The Neumann gap of a polyomino of 16 squares

· A B · · ·
· C D E F ·
G H · I J K
L · · M · ·
N · O P · ·

With ∂ψ/∂n = 0 on the boundary of these 16 unit squares, the continuum −∇² has λ₁ = 0. Bound λ₂. Refine the bounds with high-order elements.

Bounds are rounded outwards (lower ones down, upper ones up). Widths come from the printed bounds.

Let m be the mean of ψ on a square. Over adjacent pairs, Σ(m − m′)² ≤ ∫|∇ψ|², and the variance within the squares is at most ∫|∇ψ|²/π². Adding the variances between and within them gives 1/λ₂ ≤ 1/a + 1/π², where a is the gap of the squares' graph Laplacian.

Dropping AC and IJ leaves a tree. Join every pair of squares by its path. By Cauchy–Schwarz, 16/a is at most the largest total length of the paths through one link.

link | smaller side | sizes | each side's summed distances to it | total length
DE | ABCDGHLN | 8, 8 | 18, 16 | 8×8 + 8×18 + 8×16 = 336
CD | CGHLN | 5, 11 | 10, 27 | 5×11 + 11×10 + 5×27 = 300
CH | GHLN | 4, 12 | 6, 38 | 4×12 + 12×6 + 4×38 = 272
EI | IMOP | 4, 12 | 6, 32 | 4×12 + 12×6 + 4×32 = 248
GH | GLN | 3, 13 | 3, 50 | 3×13 + 13×3 + 3×50 = 228
IM | MOP | 3, 13 | 3, 44 | 3×13 + 13×3 + 3×44 = 210
EF | FJK | 3, 13 | 3, 36 | 3×13 + 13×3 + 3×36 = 186
GL | LN | 2, 14 | 1, 63 | 2×14 + 14×1 + 2×63 = 168
MP | OP | 2, 14 | 1, 57 | 2×14 + 14×1 + 2×57 = 156
FJ | JK | 2, 14 | 1, 49 | 2×14 + 14×1 + 2×49 = 140
BD | AB | 2, 14 | 1, 39 | 2×14 + 14×1 + 2×39 = 120
LN | N | 1, 15 | 0, 77 | 15 + 77 = 92
OP | O | 1, 15 | 0, 71 | 15 + 71 = 86
JK | K | 1, 15 | 0, 63 | 15 + 63 = 78
AB | A | 1, 15 | 0, 53 | 15 + 53 = 68

So a ≥ 1/21 and λ₂ ≥ 0.0473. The full Laplacian has the diagonal (2, 2, 3, 3, 3, 2, 2, 2, 3, 3, 1, 2, 2, 1, 1, 2). With 0.0791 taken off it, the pivots are 1.92, 1.40, 2.21, 1.35, 2.18, 1.46, 1.92, 0.535, 2.18, 1.31, 0.160, 0.436, −2.59, 0.637, 0.921, 0.00022. Only M's is negative, so a > 0.0791 and λ₂ ≥ 0.0784. From above, try a bilinear ψ with these corner values:

  ·   6   5   4   ·   ·   ·
  ·   7   5   1  −6  −8   ·
 16  12   8  −3  −7  −9 −10
 17  15  12 −11 −10 −10 −10
 20  20 −18 −16 −15   ·   ·
 21  21 −18 −17 −17   ·   ·

Summed from A to P, ∫|∇ψ|² = (16 + 60 + 154 + 388 + 228 + 30 + 82 + 148 + 220 + 34 + 4 + 106 + 156 + 6 + 16 + 16)/6 = 832/3, ∫ψ² = (1198 + 534 + 2380 + 454 + 618 + 2040 + 8140 + 5044 + 2266 + 2932 + 3424 + 11716 + 6162 + 15132 + 10720 + 9514)/36 = 41137/18 and ∫ψ = 5/4. Without its mean, ψ gives λ₂ ≤ 0.122. On triangles of diameter h, Crouzeix–Raviart elements with Liu's correction, and conforming linear ones, give these lower and upper bounds:

h | edges | lower | upper | width/upper | time
1 | 111 | 0.091 | 0.124 | 27% | 9 ms
1/2 | 414 | 0.099 | 0.113 | 12% | 20 ms
1/4 | 1596 | 0.1030 | 0.1083 | 4.9% | 40 ms
1/8 | 6264 | 0.1045 | 0.1066 | 2.0% | 0.3 s (also bounding λ₃ to λ₆)

The finest mesh also proves λ₃ ≥ ρ = 0.289. For a normalized trial state u of energy Λ < ρ and a field σ with div σ = −Λu and σ·n = 0 on the walls, let η² = ∫|σ − ∇u|². Lehmann–Goerisch gives 1/λ₂ ≤ 1/Λ + ρη²/(Λ²(ρ − Λ)).

degree | triangles | η² | lower | upper Λ | width/upper | time
2 | 64 | 0.0042 | 0.1021 | 0.1085 | 5.9% | 20 ms
3 | 256, graded | 5.2×10⁻⁵ | 0.105498 | 0.1055801 | 0.078% | 40 ms
4 | 448, graded | 1.44×10⁻⁶ | 0.1055415 | 0.10554381 | 0.0022% | 0.1 s